Free energy of a lattice gas with plaquette interactions

Each site of the infinite square lattice is empty (0) or occupied (1). Every 2×2 block has Boltzmann weight 1 with no particle or just an adjacent pair; 2 with one particle or just a diagonal pair; and is otherwise forbidden. Bound κ = lim Z^(1/N), where Z sums these weights on a rectangle of N sites with free boundaries. The free energy per site is −kT ln κ.

Bounds are rounded outwards (lower ones down, upper ones up), and the gaps between them come from the printed numbers.

Let λₙ and μₙ be the growth factors of Z per row on an open strip and on a cylinder, with rows of n sites. Building Z column by column instead uses a matrix S that is symmetric, because the weights are mirror symmetric. Rayleigh's principle for S, with half of a strip as trial vector, gives κ^(n−m) ≥ λₙ/λₘ for odd m < n, and tr Sⁿ gives κⁿ ≤ μₙ for even n (Calkin–Wilf).

Each growth factor is the top eigenvalue of a transfer matrix T. Rows equivalent under spatial symmetry form one class. Entry (i, j) sums the weights of all rows of class j that can follow one of class i. Rows that are forbidden, or that nothing can follow, are left out.

Strip of 1, on 0, 1: T = [1 1; 1 1], so λ₁ = 2.
Strip of 2, on 00, 01, 11: T = [1 4 1; 2 3 0; 1 0 0] has the characteristic factor x³ − 4x² − 6x + 3, so λ₂ ≈ 5.0672.
Cylinder of 2, joined both ways round, on 00, 01, 11: T = [1 8 1; 4 5 0; 1 0 0] has the characteristic factor x³ − 6x² − 28x + 5, so μ₂ ≈ 9.0371.
Strip of 3, on 000, 001, 010, 011, 101, 111: T = [1 4 4 4 4 1; 2 5 4 2 2 0; 4 8 1 0 4 0; 2 2 0 0 0 0; 4 4 4 0 1 0; 1 0 0 0 0 0] maps (230, 222, 266, 63, 215, 16) to (3310, 3190, 3822, 904, 3087, 230), so 904/63 ≤ λ₃ ≤ 3310/230. Numerically, λ₃ ≈ 14.371.
Cylinder of 3, on 000, 001, 011, 111: T = [1 12 12 1; 4 17 4 0; 4 4 0 0; 1 0 0 0] maps (172, 220, 73, 8) to (3696, 4720, 1568, 172), so 4720/220 ≤ μ₃ ≤ 172/8. Numerically, μ₃ ≈ 21.462.
Strip of 4, on 0000, 0001, 0010, 0011, 0101, 0110, 0111, 1001, 1011, 1111: T = [1 4 8 4 16 4 4 4 8 1; 2 5 12 4 12 4 2 2 2 0; 4 12 9 4 10 0 0 8 4 0; 2 4 4 2 0 0 0 0 0 0; 8 12 10 0 9 0 0 4 0 0; 4 8 0 0 0 0 0 4 0 0; 2 2 0 0 0 0 0 0 0 0; 4 4 16 0 8 4 0 1 0 0; 4 2 4 0 0 0 0 0 0 0; 1 0 0 0 0 0 0 0 0 0] maps (82, 79, 94, 22, 90, 31, 8, 76, 21, 2) to (3308, 3189, 3802, 900, 3658, 1264, 322, 3068, 862, 82), so 322/8 ≤ λ₄ ≤ 862/21. Numerically, λ₄ ≈ 40.485.
Cylinder of 4, on 0000, 0001, 0011, 0101, 0111, 1111: T = [1 16 16 32 16 1; 4 33 16 20 4 0; 4 16 4 0 0 0; 16 40 0 17 0 0; 4 4 0 0 0 0; 1 0 0 0 0 0] maps (196, 211, 68, 241, 25, 3) to (12775, 13755, 4432, 15673, 1628, 196), so 15673/241 ≤ μ₄ ≤ 196/3. Numerically, μ₄ ≈ 65.136.
Cylinder of 6, on 000000, 000001, 000011, 000101, 000111, 001001, 001011, 001111, 010101, 010111, 011011, 011111, 111111: T = [1 24 24 96 24 48 192 24 128 96 48 24 1; 4 65 48 152 32 68 168 16 80 36 16 4 0; 4 48 32 64 16 16 32 4 0 0 0 0 0; 16 152 64 161 16 80 80 0 68 16 0 0 0; 4 32 16 16 4 0 0 0 0 0 0 0 0; 16 136 32 160 0 129 128 0 32 0 16 0 0; 16 84 16 40 0 32 16 0 0 0 0 0 0; 4 16 4 0 0 0 0 0 0 0 0 0 0; 64 240 0 204 0 48 0 0 65 0 0 0 0; 16 36 0 16 0 0 0 0 0 0 0 0 0; 16 32 0 0 0 16 0 0 0 0 0 0 0; 4 4 0 0 0 0 0 0 0 0 0 0 0; 1 0 0 0 0 0 0 0 0 0 0 0 0], so μ₆ ≈ 512.57.

Each eigenvalue lies between a Rayleigh quotient and the largest ratio (Tv)ᵢ/vᵢ of a positive vector (Collatz–Wielandt), and what follows uses those enclosures unrounded, or the exact values. The table skips some odd n, takes the best m, and gives the least gap so far in ln κ over the estimated entropy, Δ ≈ 0.454 per site.
n | m | κ ≥ | κ ≤ | gap/Δ | time
2 | 1 | 2.5336 | 3.0062 | 38% | <0.01 s
3 | 1 | 2.6805 | – | 25% | <0.01 s
4 | 3 | 2.8171 | 2.8409 | 1.9% | <0.01 s
5 | 3 | 2.8239 | – | 1.3% | <0.01 s
6 | 5 | 2.8266 | 2.8290 | 0.19% | <0.01 s
8 | 7 | 2.82758 | 2.82785 | 0.021% | <0.01 s
10 | 9 | 2.827697 | 2.827729 | 0.0025% | 0.01 s
12 | 11 | 2.8277112 | 2.8277150 | 0.00030% | 0.04 s
14 | 13 | 2.82771292 | 2.82771339 | 3.7×10⁻⁵% | 0.2 s
16 | 15 | 2.827713120 | 2.827713178 | 4.5×10⁻⁶% | 0.7 s

Parity matters here: λ₃/λ₂ = 2.8360 exceeds κ and μ₃^(1/3) = 2.779 is below κ. The trial vector may also weight the states 0, 1 along each side of the strip: (3, 2) lifts √(λ₃/λ₁) from 2.6805 to 2.7624, and (4, 3) lifts √(λ₅/λ₃) from 2.82393 to 2.82718.

Altogether 1.039468300 ≤ ln κ ≤ 1.039468321. With all weights raised to the powers 1 ∓ 0.0005, μ₁₆ gives κ ≤ 2.826885071 and κ ≤ 2.828541603. As ln κ is convex in that power, chords to κ ≥ 2.827713120 bound its slope, the mean log weight per site: 0.58575 ≤ ⟨ln w⟩ ≤ 0.58589. So the entropy has 0.45357 ≤ ln κ − ⟨ln w⟩ ≤ 0.45372.